Band minimum with Rashba spin–orbit coupling and a Zeeman term, in a hexagonal lattice with plane group p3

A spin-½ particle in the infinite plane has H = p² + 0.8 p₁σy − 0.8 p₂σx + 0.3 σz + V, where p₁ and p₂ are the components of −i∇ along ∇x and across it (on the side of ∇y), and

V = −0.8 C₁ − C₂
C₁ = sin(2x − y) − sin(x − 2y) − sin(x + y)
C₂ = sin(3x − y) − sin(2x − 3y) − sin(x + 2y)

The coordinates are the phases bᵢ·r of the cell's reciprocal basis, so ∇² = ∂x² + ∂x∂y + ∂y², with energies in units of ħ²b₁²/2m. Reciprocal vectors G = (h, j) have integer entries, and |G|² = h² + hj + j². Bound its least energy E₁ over all Bloch vectors.

Bounds are rounded outwards (lower ones down, upper ones up), and squared distances are rounded up. Percentages come from the printed numbers.

Term by term V ≥ −(0.8×3 + 1×3) = −5.4, and subdividing the cell proves V ≥ v = −3.84. First bound E₀, the least energy of p² + V, whose eigenfunction is positive and so fully symmetric.

function | t = p² | mean square
f₁ = 1 | 0 | 1
f₂ = cos x + cos y + cos(x − y) | 1 | 3/2
f₃ = cos(2x − y) + cos(x − 2y) + cos(x + y) | 3 | 3/2
f₄ = sin(2x − y) − sin(x − 2y) − sin(x + y) | 3 | 3/2
f₅ = cos 2x + cos 2y + cos(2x − 2y) | 4 | 3/2
f₆ = sin(3x − y) − sin(2x − 3y) − sin(x + 2y) | 7 | 3/2
f₇ = cos(3x − 2y) + cos(2x + y) + cos(x − 3y) | 7 | 3/2
f₈ = cos 3x + cos 3y + cos(3x − 3y) | 9 | 3/2
f₉ = cos(4x − 2y) + cos(2x − 4y) + cos(2x + 2y) | 12 | 3/2
f₁₀ = cos(4x − 3y) + cos(3x + y) + cos(x − 4y) | 13 | 3/2
f₁₁ = cos 4x + cos 4y + cos(4x − 4y) | 16 | 3/2
f₁₂ = cos(5x − 2y) + cos(3x − 5y) + cos(2x + 3y) | 19 | 3/2

C₁f₁ = f₄
C₂f₁ = f₆
Vf₁ = −0.8 f₄ − f₆
C₁f₄ = (3/2) f₁ − f₃ + f₈ − (1/2) f₉
C₂f₄ = (1/2) f₂ − (1/2) f₅ − (1/2) f₇ + (1/2) f₁₀ + (1/2) f₁₁ − (1/2) f₁₂
Vf₄ = −1.2 f₁ − 0.5 f₂ + 0.8 f₃ + 0.5 f₅ + 0.5 f₇ − 0.8 f₈ + 0.4 f₉ − 0.5 f₁₀ − 0.5 f₁₁ + 0.5 f₁₂

Orthogonal to f₁ and f₄, p² + V ≥ t + v ≥ 1 − 3.84 = −2.84. So E = −2.891 is a lower bound if the Schur complement of p² + V − E on f₁ and f₄ is nonnegative. Each other function lowers that by at most the product of its couplings over t + v − E, which leaves [[a, b], [b, c]], with
a = 2.891 − 1.5/6.051 ≥ 2.6431
c = 8.8365 − 0.375/0.051 − 0.96/2.051 − 0.375/3.051 − 0.375/6.051 − 0.96/8.051 − 0.24/11.051 − 0.375/12.051 − 0.375/15.051 − 0.375/18.051 ≥ 0.6128
b = −1.2
As a > 0 and ac ≥ b², E₀ ≥ −2.891. From above, f₁ + u f₄ has energy (−2.4 u + 4.5 u²)/(1 + 1.5 u²), and u = 0.24 gives E₀ ≤ −0.291. More functions give −0.5690 ≤ E₀ ≤ −0.5689.

Without V the least energy is min [p² − √(0.64 p² + 0.09)] = −0.300625, so E₁ ≥ −4.141. Multiplying the minimizing spinor plane wave by that eigenfunction gives E₁ ≤ E₀ − 0.300625 ≤ −0.869. Completing squares, H = (p₁ + 0.4σy)² + (p₂ − 0.4σx)² − 0.32 + 0.3σz + V. A gauge field, even a matrix one, can't bring the kinetic energy below that of the spinor's modulus, so this diamagnetic inequality gives E₁ ≥ E₀ − 0.32 − 0.3 ≥ −1.189. Or give a share s of p² to the spin terms and the rest to V, and add the two parts' least energies. These rows include the best of s = 0.1, 0.2, …, 0.9:

s | spin part ≥ | lattice part ≥ | E₁ ≥
0.1 | −1.615 | −0.637 | −2.252
0.3 | −0.576 | −0.825 | −1.401
0.5 | −0.391 | −1.125 | −1.516

V's symmetries, with the spin turned to match, leave 1/3 of the zone, a polygon with corners Γ = (0, 0), M′ = (1/2, −1/2), M = (0, 1/2), K′ = (2/3, −1/3) and K = (1/3, 1/3). Keep 374 spinor waves, and use H ≥ p² − 0.8 |p| − 4.14 on the rest, with |p| ≥ |G| − max |k|, in a Schur complement at energy 0.4, to get a lower matrix. Cut the domain into cells, and let μ be the lower matrix's least eigenvalue at k, which is at most the lowest band there. For any point c, μ − |k − c|² is concave in k, so its least value at the corners bounds the whole cell. With rounded entries, eight triangles give E₁ ≥ −1.029:

corners | μ there | c | squared distance to c | least difference
Γ, M, (1/6, 1/6) | −0.971, −0.961, −0.968 | (0, 0.24) | 0.058, 0.068, 0.021 | −1.029
Γ, (1/3, −1/6), (1/6, 1/6) | −0.971, −0.967, −0.968 | (0.16, 0) | 0.026, 0.029, 0.029 | −0.997
Γ, M′, (1/3, −1/6) | −0.971, −0.961, −0.967 | (0.24, −0.24) | 0.058, 0.068, 0.021 | −1.029
(1/6, 1/6), M, K | −0.968, −0.961, −0.958 | (0.16, 0.32) | 0.023, 0.030, 0.033 | −0.991
(1/6, 1/6), (1/3, −1/6), K | −0.968, −0.967, −0.958 | (0.33, 0.07) | 0.021, 0.056, 0.071 | −1.029
(1/3, −1/6), M′, K′ | −0.967, −0.961, −0.957 | (0.48, −0.32) | 0.023, 0.030, 0.033 | −0.991
(1/3, −1/6), (1/2, 0), K | −0.967, −0.961, −0.958 | (0.33, 0.07) | 0.056, 0.022, 0.071 | −1.029
(1/3, −1/6), K′, (1/2, 0) | −0.967, −0.957, −0.961 | (0.48, −0.16) | 0.023, 0.033, 0.030 | −0.991

Ritz's value at Γ gives E₁ ≤ −0.970889. The slack is the distance to the best upper bound, as a share of E₀ − E₁ ≈ 0.402. Now bisect the worst cell repeatedly, each half keeping its parent's bound if that is better. Here the corner values and distances aren't rounded.

method | E₁ ≥ | slack | time
diamagnetic | −1.189 | 54% | –
sharing, s = 0.3 | −1.401 | 107% | –
three triangles | −1.073 | 25% | 0.7 s
eight triangles | −1.029 | 14% | 2.5 s
30 triangles | −0.984 | 3.3% | 10 s
120 triangles | −0.97165 | 0.19% | 42 s
500 triangles | −0.970893 | 0.0010% | 150 s

So −0.970893 ≤ E₁ ≤ −0.970889. The spin terms gain between 1.33 and 1.34 times what they do without V. At other couplings:

spin–orbit terms times | E₀ − E₁ | without V | a near-best k
0.5 | [0.322, 0.323] | 0.300 | (0, 0)
1 | [0.401, 0.402] | 0.301 | (0, 0)
1.5 | [0.639, 0.640] | 0.423 | (0, 0)